Three strictly correlated electrons in a nanocrystal of 10 cubes

In continuous space, the density ρ is constant on unit cubes, listed with their lowest corners: A (1,0,0) 0.2, B (2,0,0) 0.1, C (3,0,0) 0.1, D (0,1,0) 0.2, E (1,1,0) 0.4, F (2,1,0) 0.2, G (3,1,0) 0.1, H (1,2,0) 0.7, J (1,1,1) 0.8, K (2,1,1) 0.2. Pairs at distance d repel with w = 1/d. V is the least mean repulsion of any plan, a joint distribution of the 3 positions with density ρ.

Bounds on V are rounded outwards (lower ones down, upper ones up). Gaps come from the printed numbers.

With ∫rρ = (5.2, 4.8, 2.5) and ∫r²ρ = 22.60, the mean d² of a pair is at most (22.60 − 56.33/3) ≈ 3.82, which would need a fixed centre of mass. As w is falling and convex in d², V ≥ 1.534.

A plan on cell centres becomes a continuous one, with the same distances, when all particles slide together across their cells. This one gives V ≤ 2.009:
probability | cells | d² | repulsion, rounded
0.2 | AHJ | 4, 2, 2 | 0.5000 + 0.7071 + 0.7071 = 1.9142
0.1 | BHJ | 5, 3, 2 | 0.4472 + 0.5774 + 0.7071 = 1.7317
0.1 | CHJ | 8, 6, 2 | 0.3536 + 0.4082 + 0.7071 = 1.4689
0.2 | DFJ | 4, 2, 2 | 0.5000 + 0.7071 + 0.7071 = 1.9142
0.1 | EGJ | 4, 1, 5 | 0.5000 + 1.0000 + 0.4472 = 1.9472
0.1 | EHJ | 1, 1, 2 | 1.0000 + 1.0000 + 0.7071 = 2.7071
0.2 | EHK | 1, 2, 3 | 1.0000 + 0.7071 + 0.5774 = 2.2845

For a lower bound, take any plan and round each coordinate up or down at random, independently and without bias, to a mesh of spacing h. That adds a variance of h²/6 on average, so if w″ ≤ κ the repulsion rises by at most κh²/6 for each pair and axis, or 3κh²/2 in all. Lowering 1/d to (3c² − d²)/(2c³) for d < c makes κ = 2/c³. Whatever the plan, each cell's weight goes equally to its corners, giving node occupations m. So for any potential u on the nodes, the rounded plan costs at least the mesh bound, Σmu + min(repulsion − Σu), minimized over all their configurations. For h = 1 and c = 2.1, with an optimal u rounded:
y = 0, z = 0, x = 1, 2, 3, 4: m = 0.025, 0.0375, 0.025, 0.0125; u = 0.212, 0.255, 0.141, 0
y = 1, z = 0, x = 0, 1, 2, 3, 4: m = 0.025, 0.1, 0.1125, 0.0625, 0.025; u = 0.212, 0.486, 0.508, 0.327, 0.107
y = 2, z = 0, x = 0, 1, 2, 3, 4: m = 0.025, 0.1625, 0.1625, 0.0375, 0.0125; u = 0.258, 0.513, 0.563, 0.349, 0.112
y = 3, z = 0, x = 1, 2: m = 0.0875, 0.0875; u = 0.333, 0.352
y = 0, z = 1, x = 1, 2, 3, 4: m = 0.025, 0.0375, 0.025, 0.0125; u = 0.29, 0.327, 0.2, 0.03
y = 1, z = 1, x = 0, 1, 2, 3, 4: m = 0.025, 0.2, 0.2375, 0.0875, 0.025; u = 0.29, 0.578, 0.612, 0.389, 0.143
y = 2, z = 1, x = 0, 1, 2, 3, 4: m = 0.025, 0.2625, 0.2875, 0.0625, 0.0125; u = 0.333, 0.615, 0.673, 0.404, 0.143
y = 3, z = 1, x = 1, 2: m = 0.0875, 0.0875; u = 0.4, 0.41
y = 1, z = 2, x = 1, 2, 3: m = 0.1, 0.125, 0.025; u = 0.413, 0.434, 0.272
y = 2, z = 2, x = 1, 2, 3: m = 0.1, 0.125, 0.025; u = 0.44, 0.489, 0.294
Rounded down, Σmu is 1.4149 and the minimum is −0.0284, with particles at (2, 1, 0), (2, 3, 1) and (1, 1, 2).

Finer meshes, with upper bounds from sliding plans across cells of side h (the best of which stands for V in gap/V), give
h | nodes | c | mesh bound | 3κh²/2, rounded up | V ≥ | V ≤ | gap/V | time
1 | 38 | 2.1 | 1.386 | 0.324 | 1.062 | 2.009 | 55% | 0.02 s
1/2 | 171 | 1.8 | 1.574 | 0.129 | 1.445 | 1.768 | 19% | 0.6 s
1/3 | 460 | 1.7 | 1.623 | 0.068 | 1.555 | 1.731 | 10% | 7 s

Averages over the finest plan (uncertified):
one electron in | the others' centre | nearest neighbour
A, around (1.5, 0.5, 0.5) | (1.8, 2.0, 1.0) | 1.6
B, around (2.5, 0.5, 0.5) | (1.5, 2.0, 0.9) | 1.8
C, around (3.5, 0.5, 0.5) | (1.4, 1.7, 0.9) | 2.3
D, around (0.5, 1.5, 0.5) | (2.1, 1.6, 0.9) | 1.6
E, around (1.5, 1.5, 0.5) | (1.9, 1.7, 1.1) | 1.4
F, around (2.5, 1.5, 0.5) | (1.2, 1.7, 1.0) | 1.6
G, around (3.5, 1.5, 0.5) | (1.4, 1.7, 1.0) | 2.1
H, around (1.5, 2.5, 0.5) | (1.8, 1.2, 1.0) | 1.5
J, around (1.5, 1.5, 1.5) | (1.8, 1.6, 0.5) | 1.5
K, around (2.5, 1.5, 1.5) | (1.4, 1.7, 0.6) | 1.6